An electron in a hexagonal nanocrystal with 18 facets

In nm, the crystal is cut out by x ≤ 3, 2x − z ≤ 8 and 2x + z ≤ 8, with their images under rotations by 60° about z. Bound the lowest eigenvalue λ of the continuum −∇² with hard walls, and the confinement energy 38.1λ/m meV for an effective mass of m = 0.13 electron masses.

Bounds are rounded outwards (lower ones down, upper ones up). Gaps, percentages and energies in meV come from the printed bounds.

facet | copies | corners | area | distance from (0, 0, 0) | copies×area/distance
x = 3 | 6 | (3, −√3, −2), (3, √3, −2), (3, √3, 2), (3, −√3, 2) | 8√3 | 3 | 16√3
2x − z = 8 | 6 | (0, 0, −8), (3, √3, −2), (3, −√3, −2) | 3√15 | 8√5/5 | 45√3/4
2x + z = 8 | 6 | (3, −√3, 2), (3, √3, 2), (0, 0, 8) | 3√15 | 8√5/5 | 45√3/4

The volume is 48√3 + 48√3 + 48√3 = 144√3, and a ball of that volume has a lower level (Faber–Krahn), so λ ≥ 0.6472. A trial state that is constant on scaled copies of the surface gives λ ≤ π²Σ(area/distance)/(3×volume) ≈ π²×66.684/(3×249.42), at most 0.8796.

The section at height z has the area S = 32√3 + 8√3 z + √3 z²/2 for −8 ≤ z ≤ −2, 18√3 for −2 ≤ z ≤ 2 and 32√3 − 8√3 z + √3 z²/2 for 2 ≤ z ≤ 8. By Faber–Krahn in the plane it costs at least V = (2.4048255…)²π/S, so the lowest level of −f″ + Vf is a lower bound. With each slab's least V, integrate −f″ + Vf = 0.696f downwards from f(8) = 0:

down to z | largest S | V ≥ | −f′/f
7 | 0.8660 | 20.9 | 4.50
6 | 3.464 | 5.24 | 2.15
5 | 7.794 | 2.33 | 1.33
4 | 13.86 | 1.31 | 0.873
3 | 21.65 | 0.839 | 0.551
2 | 31.18 | 0.582 | 0.275
1 | 31.18 | 0.582 | 0.121
0 | 31.18 | 0.582 | 0.0026
−1 | 31.18 | 0.582 | −0.116
−2 | 31.18 | 0.582 | −0.266
−3 | 31.18 | 0.582 | −0.532
−4 | 21.65 | 0.839 | −0.803
−5 | 13.86 | 1.31 | −0.883
−6 | 7.794 | 2.33 | 0.517
−7 | 3.464 | 5.24 | 2.10
−8 | 0.8660 | 20.9 | 4.49

With no node, λ ≥ 0.696. Among states even under x → −x and y → −y, Liu's Crouzeix–Raviart bound (10102 faces) puts the first two levels above 0.694 and 1.03. Given the second, Lehmann–Goerisch turns each Ritz upper bound into a lower one, here with polynomials on 28 tetrahedra:

degree | functions | lower | upper | gap/upper | time
2 | 29 | 0.627 | 0.805 | 22% | 9 ms
3 | 106 | 0.7514 | 0.7569 | 0.73% | 20 ms
4 | 262 | 0.7546 | 0.7558 | 0.16% | 30 ms
6 | 923 | 0.75533 | 0.75553 | 0.026% | 0.1 s

With 0.75533 ≤ λ ≤ 0.75553, the energy is 221.369 to 221.429 meV, of which Faber–Krahn proves 86% and the slices 92%. The lowest level that is odd under x → −x lies in [1.692, 1.720], by the same method, so it is 274.4 to 282.8 meV higher.